The ground-state spin of Cu₆Ni₆ as a triangulated polyhedron with 12 vertices

Sites 1, 2, 3, 8, 9, 12 are Cu²⁺ (s = 1/2); sites 4, 5, 6, 7, 10, 11 are Ni²⁺ (s = 1). H = Σ J Sᵢ·Sⱼ over 30 bonds (model values, cm⁻¹):
J = 20 on 1–2, 1–3, 1–5, 1–6, 2–3, 2–4, 2–5, 3–4, 3–6, 7–8, 7–9, 8–9, 8–11, 8–12, 9–10, 9–12, 10–12, 11–12
J = 8 on 4–5, 4–6, 4–10, 4–11, 5–6, 5–7, 5–10, 6–7, 6–11, 7–10, 7–11, 10–11
Without diagonalizing, which total spin from 0 to 9 has the least energy E(S)? M is the total Sᶻ.

Bounds are rounded outwards (lower ones down, upper ones up) unless marked “about”. Differences and the percentage come from the printed bounds.

Lieb–Mattis fails on the loop 1–2–3–1, with its 3 antiferromagnetic bonds. A best collinear state turns 4, 5, 6, 8, 9, 12 down and frustrates 12 bonds, for an energy −246 + 2×78 = −90 and |M| = 0. A matrix-product state certifies E(0) ≤ −181.39. Any sector with a lower bound above that is out.

Split H − 48M into solvable pieces, whose minima add up to a lower bound. S(A) sums the spins on the sites A. M′ is a piece's own M:
  2 S(1,2,3)² − 6M′ is least at spin 1/2: 2×0.75 − 6×(1/2) = −1.5; likewise S(8,9,12)²
  8 S(1,2,5)² − 18M′ is least at spin 1: 8×2 − 18×1 = −2; likewise S(1,3,6)², S(2,3,4)², S(7,8,9)², S(8,11,12)² and S(9,10,12)²
  2 S(1,5,6)² − 6M′ is least at spin 1/2: 2×0.75 − 6×(1/2) = −1.5; likewise S(2,4,5)², S(3,4,6)², S(7,8,11)², S(7,9,10)² and S(10,11,12)²
  2 S(4,5,10)² − 6M′ is least at spin 1: 2×2 − 6×1 = −2; likewise S(4,6,11)², S(4,10,11)², S(5,6,7)², S(5,7,10)² and S(6,7,11)²
Bonds in several pieces get their full J: 16 + 4 = 20 on 1–2, 1–5; 2×4 = 8 on 4–5, 4–10 (and bonds equivalent by symmetry). The pieces' fields total 2×18 + 2×6 = 48 on 1, 2, 3, 8, 9, 12; 18 + 5×6 = 48 on 4, 5, 6, 7, 10, 11. Subtract the squares' s(s+1) terms, 306. The sum is −2×1.5 − 6×2 − 6×1.5 − 6×2 − 306 = −342, so at M = S, E(S) ≥ −342 + 48S. That reaches −181.39 at S ≈ 3.35, and excludes S ≥ 4.

A moment bound minimizes ⟨H⟩ requiring only ⟨O†O⟩ ≥ 0 for spin polynomials O of a given degree (at degree 3, scalars and vectors on connected sites), and that S² acts as S(S+1) in the moments used. Optimality adds two facts about a sector's lowest state: ⟨[H, Sᵢ·Sⱼ×Sₖ]⟩ = 0, and ⟨[O, [H, O]]⟩ ≥ 0 for O = Σ c Sᵢ·Sⱼ. Certified bounds on E(S) (costs are for S = 0), with a dash where one wasn't run:
S | multiplets | degree 1 (10 moments, <0.1 s) ≥ | degree 2 (194, 0.1 s) ≥ | + optimality (194, 0.4 s) ≥ | + degree 3 (1784, 7 s) ≥ | trial ≤
0 | 628 | −287.97 | −189.23 | −187.52 | −182.52 | −181.39
1 | 1608 | −278.87 | −180.82 | −179.28 | −174.94 | −172.70
2 | 1945 | −260.65 | −163.01 | – | – | –
3 | 1667 | −233.30 | −135.52 | – | – | –
The spins not listed are already excluded.

Degree 1 removes none; degree 2 removes S = 1, 2 and 3. E(0) is enclosed to 1.13 cm⁻¹ (0.62% of 181.39). So the ground state has S = 0, as the collinear state suggests. The lowest level of another spin lies between −174.94 + 181.39 = 6.45 and −172.7 + 182.52 = 9.82 cm⁻¹ higher. In H − hM, no higher spin crosses before h = 6.45 cm⁻¹, about 6.9 T at g = 2 (0.9337 cm⁻¹ per tesla).

Uncertified, symmetrized ⟨Sᵢ·Sⱼ⟩ at S = 0 in the last relaxation (trial state in brackets), for one bond of each symmetry class: −0.16 (−0.18) on 1–2, −0.44 (−0.42) on 1–5, −0.52 (−0.58) on 4–5, −0.66 (−0.63) on 4–10.